One- and two-photon Jaynes–Cummings model with a Kerr term: bounds on ⟨a†²a²⟩

A doublet (σz = ±1, σ₊ = σ₋† = |↑⟩⟨↓|) couples to an untruncated oscillator a. In units of a's quantum,
H = a†a + 2.5σz + 0.25a†²a² + 0.2(a²σ₊ + a†²σ₋) + 1.5(aσ₊ + a†σ₋).
Enclose ⟨a†²a²⟩ in the lowest of the states that H connects to |1,↓⟩ (one quantum).

Bounds, which may include a small safety margin, are rounded outwards (lower ones down, upper ones up), and pivots are rounded down. Widths come from the printed numbers.

a²σ₊ annihilates |1,↓⟩, and aσ₊ and a†²σ₋ alternately generate |1,↓⟩, |0,↑⟩, |2,↓⟩, |1,↑⟩, |3,↓⟩, …. In this chain d(n) = ⟨n|H|n⟩ and β(n) = ⟨n−1|H|n⟩², counting sites from 0.
|j+1,↓⟩: d(2j) = (j+1) − 2.5 + 0.25j(j+1) = 0.25j² + 1.25j − 1.5, β(2j) = 0.04j(j+1).
|j,↑⟩: d(2j+1) = 0.25j² + 0.75j + 2.5, β(2j+1) = 2.25(j+1).
Thus d = −1.5, 2.5, 0, 3.5, 2, 5, 4.5, 7, … and β = 0, 2.25, 0.08, 4.5, 0.24, 6.75, 0.48, 9, ….

The lowest state is a trial state for H + εa†²a², whose lowest level therefore obeys E(ε) ≤ E(0) + ε⟨a†²a²⟩. So E(0) is needed from above, and E(±ε) from below. The state ψ = (100, −34, 8, −3) has Σψ² = 11229 and Σdψ² = −15000 + 2890 + 31.5 = −12078.5, and the links subtract 2(3400√2.25 + 272√0.08 + 24√4.5) ≥ 10455.6, so ⟨H⟩ ≤ (−12078.5 − 10455.6)/11229 ≤ −2.0067. Its own value of a†²a², (128)/11229 ≈ 0.0114, is no bound.

For ε = 0.05, d(2j) = 0.3j² + 1.3j − 1.5 and d(2j+1) = 0.3j² + 0.7j + 2.5. For any weight q > 0, a link can lower the energy by at most qψ(n)² + (β/q)ψ(n−1)², by a completed square. So H ≥ diag R, with R(n) = d(n) − q(n) − β(n+1)/q(n+1) and q(0) = 0. The weights q(2j) = 0.4(j+1) and q(2j+1) = 2(j+1) give, for n ≥ 1,
R(2j) = 0.3j² + 1.3j − 1.5 − 0.4(j+1) − 1.125 = 0.3j² + 0.9j − 3.025,
R(2j+1) = 0.3j² + 0.7j + 2.5 − 2(j+1) − 0.1(j+1) = 0.3j² − 1.4j + 0.4.
Beyond site 3, R(n) ≥ R(5) = −1.2 ≥ x = −2.0066, so there the pivots of H − x, eliminated inwards by p(n) = d(n) − x − β(n+1)/p(n+1), are at least q(n). From q(4) = 1.2, rounding down:
p(3): 5.5066 − 0.24/1.2 → 5.3066
p(2): 2.1066 − 4.5/5.3066 → 1.2585
p(1): 4.5066 − 0.08/1.2585 → 4.443
p(0): 0.5066 − 2.25/4.443 → 0.0001
All are positive, so E(0.05) ≥ −2.0066.

For ε = −0.05, d(2j) = 0.2j² + 1.2j − 1.5 and d(2j+1) = 0.2j² + 0.8j + 2.5. The same q gives R(2j) = 0.2j² + 0.8j − 3.025 and R(2j+1) = 0.2j² − 1.3j + 0.4. Beyond site 3, R(n) ≥ R(7) = −1.7 ≥ x = −2.0078, and from q(4) = 1.2:
p(3): 5.5078 − 0.24/1.2 → 5.3078
p(2): 1.9078 − 4.5/5.3078 → 1.0599
p(1): 4.5078 − 0.08/1.0599 → 4.4323
p(0): 0.5078 − 2.25/4.4323 → 0.0001
So E(−0.05) ≥ −2.0078.

Hence ⟨a†²a²⟩ ≥ (−2.0066 + 2.0067)/0.05 = 0.002 and ⟨a†²a²⟩ ≤ (−2.0067 + 2.0078)/0.05 = 0.022. With more digits in the energies, and ⟨a†²a²⟩ ≈ 0.0119 as the scale:
last site kept | ε | lower | upper | width/⟨a†²a²⟩
1 | ±0.1 | −0.11 | 2.01 | 178
1 | ±0.01 | −1.02 | 1.02 | 171
1 | ±0.001 | −10.2 | 10.2 | 1714
3 | ±0.1 | 0.00 | 1.94 | 163
3 | ±0.01 | −0.007 | 0.031 | 3.2
3 | ±0.001 | −0.17 | 0.20 | 31
8 | ±0.1 | 0.01 | 1.94 | 162
8 | ±0.01 | 0.01168 | 0.01210 | 0.035
8 | ±0.001 | 0.011867 | 0.011910 | 0.0036

The curvature −E″(0) ≈ 0.041 adds about 0.041|ε| to the width at small ε, while errors in the energies are divided by |ε|. From the row with last site 8 and ε = ±0.001, 0.011867 ≤ ⟨a†²a²⟩ ≤ 0.011910.